Closed-walk bounds for the Γ-matrix Kitaev model on a modulated diamond lattice, K = (3, 2, 3, 1)

Spins 3/2, each with five anticommuting Hermitian matrices Γ that square to 1, sit on an infinite diamond lattice with a periodic pattern of couplings. Its 3D cell has eight sites (A1, A2, B1 to B6), and B5(0,0,−1) is B5 shifted by (0,0,−1) cells. Each cell's 16 bonds form four symmetry classes:
class 1, K₁ = 3: A1–A2 (making dimers)
class 2, K₂ = 2: B1–B3, B1–B5(0,0,−1), B2–B3(1,1,0), B2–B4(0,1,0), B4–B6(1,0,−1), B5–B6 (making hexagons)
class 3, K₃ = 3: A1–B1, A1–B2, A1–B6(1,0,0), A2–B3(0,1,0), A2–B4(0,1,1), A2–B5 (making three-arm stars)
class 4, K₄ = 1: B1–B4, B2–B5(1,0,−1), B3–B6 (making dimers)
A site uses a different Γ for each of its bonds in H = Σ K ΓᵢΓⱼ. Bound the ground-state energy per site, e, without assuming a flux sector.

Bounds are rounded outwards (lower ones down, upper ones up), and any percentage after “over” down. Gaps come from the printed bounds.

Kitaev's mapping turns H into free Majorana fermions with conserved bond signs uᵢⱼ = −uⱼᵢ = ±1. For the best signs, e = −⟨|ε|⟩/2, averaged over the eigenvalues ε of Mᵢⱼ = iKuᵢⱼ. Row sums show |ε| ≤ 12. The moments μₙ = ⟨εⁿ⟩ count closed walks, and odd loops cancel against their reverses. Let w₁, w₂, w₃, w₄, w₅, w₆, w₇ be the mean product of iu around these loops, from −1 (π flux) to 1:
w₁: A1–B1–B3–A2(0,−1,0)–B4(0,0,1)–B6(1,0,0), three hexagons a cell
w₂: A1–A2–B5–B6–B3–B1, six hexagons a cell
w₃: A1–B1–B4–B2(0,−1,0)–B3(1,0,0)–B6(1,0,0), six hexagons a cell
w₄: B1–B3–B2(−1,−1,0)–B4(−1,0,0)–B6(0,0,−1)–B5(0,0,−1), one hexagon a cell
w₅: A1–A2–B5–B6–B3–A2(0,−1,0)–B4(0,0,1)–B6(1,0,0), twelve octagons a cell
w₆: A1–B1–B3–B6–B5–B1(0,0,1)–B4(0,0,1)–B6(1,0,0), six octagons a cell
w₇: A1–B1–B4–B2(0,−1,0)–B3(1,0,0)–B1(1,0,0)–B5(1,0,−1)–B2, six octagons a cell
With ΣK² = 36 at A1 and 18 at B1,
  μ₂ = 45/2
  μ₄ = 1935/2
  μ₆ = 49644 + 1458w₁ + 972w₂ + 324w₃ + 96w₄
  μ₈ = 5485455/2 + 194400w₁ + 139968w₂ + 42336w₃ + 10752w₄ + 23328w₅ + 1728w₆ + 1728w₇
  μ₁₀ = 157507560 + 18725580w₁ + 14103720w₂ + 4086720w₃ + 961920w₄ + 4199040w₅ + 272160w₆ + 272160w₇ + 1265430v
where −1 ≤ v ≤ 1 averages the 192 further loops a cell that 10 steps can trace.

Cauchy–Schwarz gives e ≥ −√μ₂/2 ≥ −2.3718. An even polynomial that touches t = |ε| from above at 3 and 8 uses more:
  83520 + 13465t² − 170t⁴ + t⁶ − 63888t = (t − 3)²(t − 8)²(145 + 22t + t²) ≥ 0.
Averaging gives 63888⟨|ε|⟩ ≤ 543303/2 + 1458w₁ + 972w₂ + 324w₃ + 96w₄, which is at most 549003/2, at w₁ = 1, w₂ = 1, w₃ = 1 and w₄ = 1. So e ≥ −183001/85184 > −2.1484.

For a trial sector, take u = 1 along each bond as listed, but −1 on B2–B3(1,1,0), B4–B6(1,0,−1) and B2–B5(1,0,−1), repeated in every cell. Then w₁ = 1, w₂ = 1, w₃ = 1, w₄ = 1, w₅ = 1, w₆ = 1 and w₇ = 1, and this sector has μ₄ = 1935/2 and μ₆ = 52494. Hölder's inequality gives e ≤ −√(μ₂³/μ₄)/2 ≤ −1.7156, and polynomials under |ε| of degree 8, 12 and 32 give −1.9448, −2.0154 and −2.0774. An uncertified band sum is −2.0851.

Any even polynomial above |ε| on [0, 12] bounds e from below once every loop is given its worst flux. A linear program picks one of each degree, and Sturm's theorem checks it. The last two columns describe the uncertified optimum, and like the gap they use the loop relations.
degree | loop types | e ≥ | with loop relations | relative gap to −2.0774 | touches at t | w₁, w₂, w₃, w₄
2 | 0 | −2.3718 | −2.3718 | 14% | 4.7 | –
4 | 0 | −2.2787 | −2.2787 | 9.7% | 4.3, 12.0 | –
6 | 4 | −2.1453 | −2.1453 | 3.3% | 3.0, 7.6 | 1, 1, 1, 1
8 | 7 | −2.1381 | −2.1346 | 2.8% | 2.9, 7.4, 12.0 | 1, 1, 1, 1
10 | 31 | −2.1227 | −2.1105 | 1.6% | 2.4, 5.9, 8.3 | 1, 1, 1, 1
12 | 110 | −2.1225 | −2.1070 | 1.4% | 2.3, 5.6, 8.2, 12.0 | 1, 1, 1, 1
Loops of types 1 and 2 merge into one of type 5, whose sign is their product. That relation requires w₁ + w₂ − w₅ ≤ 1. Without the relations, the optimum at degree 8 has w₁ = 1, w₂ = 1 and w₅ = −1, which makes the left side 3.

The best lower bound is the table's entry for degree 12 with loop relations, from a separate polynomial that isn't printed. So −2.1070 ≤ e ≤ −2.0774. At degree 12 with the loop relations, w₁ ≤ −0.23 would force e ≥ −2.0773, so over 38% of those hexagons have zero flux. The 0.0296 between the bounds is too wide for this energy argument to fix the sign of w₁, w₂ or w₃. Only w₁, w₂ and w₃ were tested in this way.